Building a superpotential for a harmonic trap with a Gaussian dimple, one function at a time

In the continuum in three dimensions, H = −½∇² + V(r) (ħ = 1, unit mass), with V(r) = r²/2 − 20e^(−8r²). Bound the lowest level E with ℓ = 0 and with ℓ = 1 by factorizing H. Errors are relative to the kinetic energy.

Bounds are rounded outwards (lower ones down, upper ones up). Errors come from the printed numbers, unless stated otherwise.

For ℓ = 0 and any φ(r), let A = d/dr − 1/r + φ. On reduced radial functions H = ½A†A + L, where L = V + ½(φ′ + 2φ/r − φ²), so E ≥ inf L (Barta), as A†A ≥ 0. If the solution of Au = 0 has a finite norm and energy, it gives the upper bound ⟨L⟩. Maximizing inf L is a convex problem. Of 33 candidate terms, each step adds the one that does best and can be rounded and proved in interval arithmetic, with near ties going to the shorter formula. A few of the others, picked by rank, are compared with it, using unrounded and uncertified optima. The tables give each step's bounds, L at a few radii, and the time to round and prove the lower bound. Errors are measured from the middle of the node count's interval.

1. Alone, r/(0.25 + r²) leaves an error of 8.4%. Using r e^(−2r) instead would make it 1.5 times as large, and using r/√(0.04 + r²) instead would make it 3.3 times as large. With φ = 3.5r/(0.25 + r²), L = 0.5r² + 5.25/(0.25 + r²) − 9.625r²/(0.25 + r²)² − 20e^(−8r²) ≥ −1.86, tightest at r ≈ 0.37. Here u = r (0.25 + r²)^(−1.75).
2. Adding r/(0.04 + r²) removes 56% of the error. That gain would be 84% as large with r e^(−5r), 12% with √(0.1 + r) and under 1% with a constant. With φ = 3.6r/(0.25 + r²) − 0.086r/(0.04 + r²), L = 0.5r² − 0.129/(0.04 + r²) + 5.4/(0.25 + r²) + 0.082302r²/(0.04 + r²)² + 0.3096r²/((0.04 + r²)(0.25 + r²)) − 10.08r²/(0.25 + r²)² − 20e^(−8r²) ≥ −1.64, tightest at r ≈ 0, 0.36 and 0.80. Here u = r (0.04 + r²)^(0.043) (0.25 + r²)^(−1.8).
3. Adding r/(0.01 + r²) removes 35% of the error. That gain would be 95% as large with r e^(−100r²), 80% with r/√(0.01 + r²) and 28% with r. With φ = 3.64r/(0.25 + r²) − 0.16r/(0.04 + r²) + 0.027r/(0.01 + r²), φ′ = −14.56(1 + 2r)(2r − 1)/(1 + 4r²)² + 4(1 + 5r)(5r − 1)/(1 + 25r²)² − 2.7(1 + 10r)(10r − 1)/(1 + 100r²)² and L ≥ −1.58, tightest at r ≈ 0.12, 0.32 and 0.81.

A validated node count gives −1.4681 < E < −1.4680, with a kinetic energy near 4.67.
step | lower | error | upper | error | L(0.07) | L(0.22) | L(0.42) | L(0.73) | L(1) | time
1 | −1.86 | 8.4% | −1.420 | 1.0% | 0.64 | −1.19 | −1.81 | −1.68 | −1.47 | 20 ms
2 | −1.64 | 3.7% | −1.424 | 0.94% | −1.34 | −1.32 | −1.60 | −1.61 | −1.45 | 40 ms
3 | −1.58 | 2.4% | −1.422 | 0.99% | −1.30 | −1.50 | −1.50 | −1.54 | −1.42 | 70 ms

Refitting without one term multiplies the final unrounded error by 37 (r/(0.25 + r²)), 2.8 (r/(0.04 + r²)) and 1.5 (r/(0.01 + r²)). At step 3 the dual optimum (uncertified), the lowest-energy distribution that these terms can't rule out, puts probabilities 0.092, 0.511 and 0.397 at r ≈ 0.116, 0.324 and 0.814. Its ⟨r⟩ ≈ 0.499 and ⟨V⟩ ≈ −5.95 compare with the true 0.472 and −6.14.

For ℓ = 1, L = V + ½(φ′ + 4φ/r − φ²).

1. Alone, 1/(5 + r) leaves an error of 38%. Using e^(−0.2r) instead would make it about the same, and using a constant instead would make it 1.1 times as large. With φ = 11/(5 + r), L = 0.5r² + 22/(r(5 + r)) − 66/(5 + r)² − 20e^(−8r²) ≥ 1.79, tightest at r ≈ 0.30 and 1.5. Here u = r² (5 + r)⁻¹¹.
2. Adding r e^(−r) removes 32% of the error. That gain would be 85% as large with r/(1 + r²). With φ = 27/(5 + r) − 8r e^(−r), L = 0.5r² + 54/(r(5 + r)) − 378/(5 + r)² − 20e^(−r) + 4r e^(−r) + 216r e^(−r)/(5 + r) − 32r²e^(−2r) − 20e^(−8r²) ≥ 1.97, tightest at r ≈ 1.1. Here u = r² (5 + r)⁻²⁷ exp(−8e^(−r) − 8r e^(−r)).
3. Adding r/(4 + r²) removes 69% of the error. That gain would be 99.9% as large with r e^(−0.5r). With φ = 27/(5 + r) − 10.2r e^(−r) + 4.2r/(4 + r²), L = 0.5r² + 54/(r(5 + r)) + 10.5/(4 + r²) − 378/(5 + r)² − 113.4r/((5 + r)(4 + r²)) − 25.5e^(−r) + 5.1r e^(−r) − 13.02r²/(4 + r²)² + 275.4r e^(−r)/(5 + r) + 42.84r²e^(−r)/(4 + r²) − 52.02r²e^(−2r) − 20e^(−8r²) ≥ 2.24, tightest at r ≈ 0.41, 1.2 and 2.2.

A validated node count gives 2.3611 < E < 2.3612, with a kinetic energy near 1.51.
step | lower | error | upper | error | L(0.3) | L(0.86) | L(1.4) | L(1.9) | L(3) | time
1 | 1.79 | 38% | 2.71 | 23% | 1.80 | 2.76 | 1.82 | 2.10 | 4.39 | 10 ms
2 | 1.97 | 26% | 2.455 | 6.2% | 4.37 | 2.19 | 2.06 | 2.44 | 3.76 | 30 ms
3 | 2.24 | 8.0% | 2.402 | 2.7% | 3.66 | 2.41 | 2.26 | 2.27 | 2.64 | 60 ms

At step 3 the dual optimum (uncertified), the lowest-energy distribution that these terms can't rule out, puts probabilities 0.114, 0.667 and 0.219 at r ≈ 0.409, 1.20 and 2.19. Its ⟨r⟩ ≈ 1.33 and ⟨V⟩ ≈ 0.417 compare with the true 1.39 and 0.855.

These factorizations alone put the excitation energy between 3.66 and 3.99.